A trapped particle with a non-parabolic dispersion

A particle in four dimensions has the energy K + r², with ħ = 1 and K = p² + 1/(1 + p²)², where p is the size of its momentum. Enclose its lowest level, written E₀.

Bounds are rounded outwards (lower ones down, upper ones up). Gaps and percentages come from the rounded numbers as printed.

In momentum space the trap acts as the kinetic energy and K as the potential. Renaming p as r gives H = −∇² + V. Here V = r² + 1/(1 + r²)². The ground state has no node, so work among radial states. Here ∇²ψ = ψ″ + 3ψ′/r, with weight r³. Put y = 1/(1 + r²) ∈ (0, 1], so that y′ = −2ry², r² = 1/y − 1 and V = 1/y − 1 + y².

For real W(r), integrating ‖ψ′ + Wψ‖² by parts gives H = A†A + U, with A = d/dr + W and U = V + div W − W², where div W = W′ + 3W/r. As A†A ≥ 0, E₀ ≥ inf U, and a number lies under U if the difference can be written with no negative term.

With W = ar, U = (1 − a²)/y + a² + 4a − 1 + y², and inf U is largest near a = 0.965. For W = 19r/20,
  div W = 19/5 and W² = 361/(400y) − 361/400
  U = 39/(400y) + 1481/400 + y²
  y(U − 1641/400) = 39/400 − 2y/5 + y³ = (y − 3/8)²(23/96 + y) + (49/96)(y − 99/280)² ≥ 0
so E₀ ≥ 1641/400 > 4.102.

With W = r(a + by), U = (1 − a²)/y + a² − 2ab + 4a − 1 + (2ab − b² + 2b)y + (b² + 2b + 1)y², and inf U is largest near a = 1.00 and b = −0.143. For W = r(1 − 3y/20),
  div W = 4 − 3y/10 − 3y²/10 and W² = 1/y − 13/10 + 129y/400 − 9y²/400
  U = 43/10 − 249y/400 + 289y²/400
  U − 833/200 = 27/200 − 249y/400 + 289y²/400 = (6889/9600)(y − 36/83)² + 47y²/9600 ≥ 0
so E₀ ≥ 833/200 = 4.165.

Upper bound. The mean energy of any trial state is at least E₀. The state ψ = y^a has ⟨yⁿ⁺¹⟩/⟨yⁿ⟩ = (2a + n − 2)/(2a + n), and kinetic energy 8a(a − 1)/(2a + 1). So ⟨H⟩ = 8a(a − 1)/(2a + 1) + (2a − 1)/(2a − 3) − 1 + (a − 1)(2a − 1)/(a(2a + 1)), which has a minimum near a = 2.02, and a = 2 gives E₀ ≤ 16/5 + 3 − 1 + 3/10 = 11/2 = 5.5.

A more flexible state does better. Take ψ = (1 − y)φ with φ = y^(5/2), so that ψ′/φ = r(7y² − 5y). Averaging over the normalized φ², ⟨yⁿ⁺¹⟩/⟨yⁿ⟩ = (n + 3)/(n + 5), so ⟨1/y⟩ = 2, ⟨y⟩ = 3/5, ⟨y²⟩ = 2/5, ⟨y³⟩ = 2/7 and ⟨y⁴⟩ = 3/14. Then
  norm = ⟨1 − 2y + y²⟩ = 1 − 6/5 + 2/5 = 1/5
  kinetic = ⟨25y − 95y² + 119y³ − 49y⁴⟩ = 15 − 38 + 34 − 21/2 = 1/2
  potential = ⟨1/y − 3 + 3y − 2y³ + y⁴⟩ = 2 − 3 + 9/5 − 4/7 + 3/14 = 31/70
and E₀ ≤ (1/2 + 31/70)/(1/5) = 33/7 < 4.715.

So 4.165 ≤ E₀ ≤ 4.715, a gap of 17% of the zero-point energy (3.30). Numerically (uncertified) E₀ ≈ 4.1878. On the same scale the lower bounds 4.102 and 4.165 miss it by 2.6% and 0.69%, and the upper bounds 5.500 and 4.715 by 40% and 16%.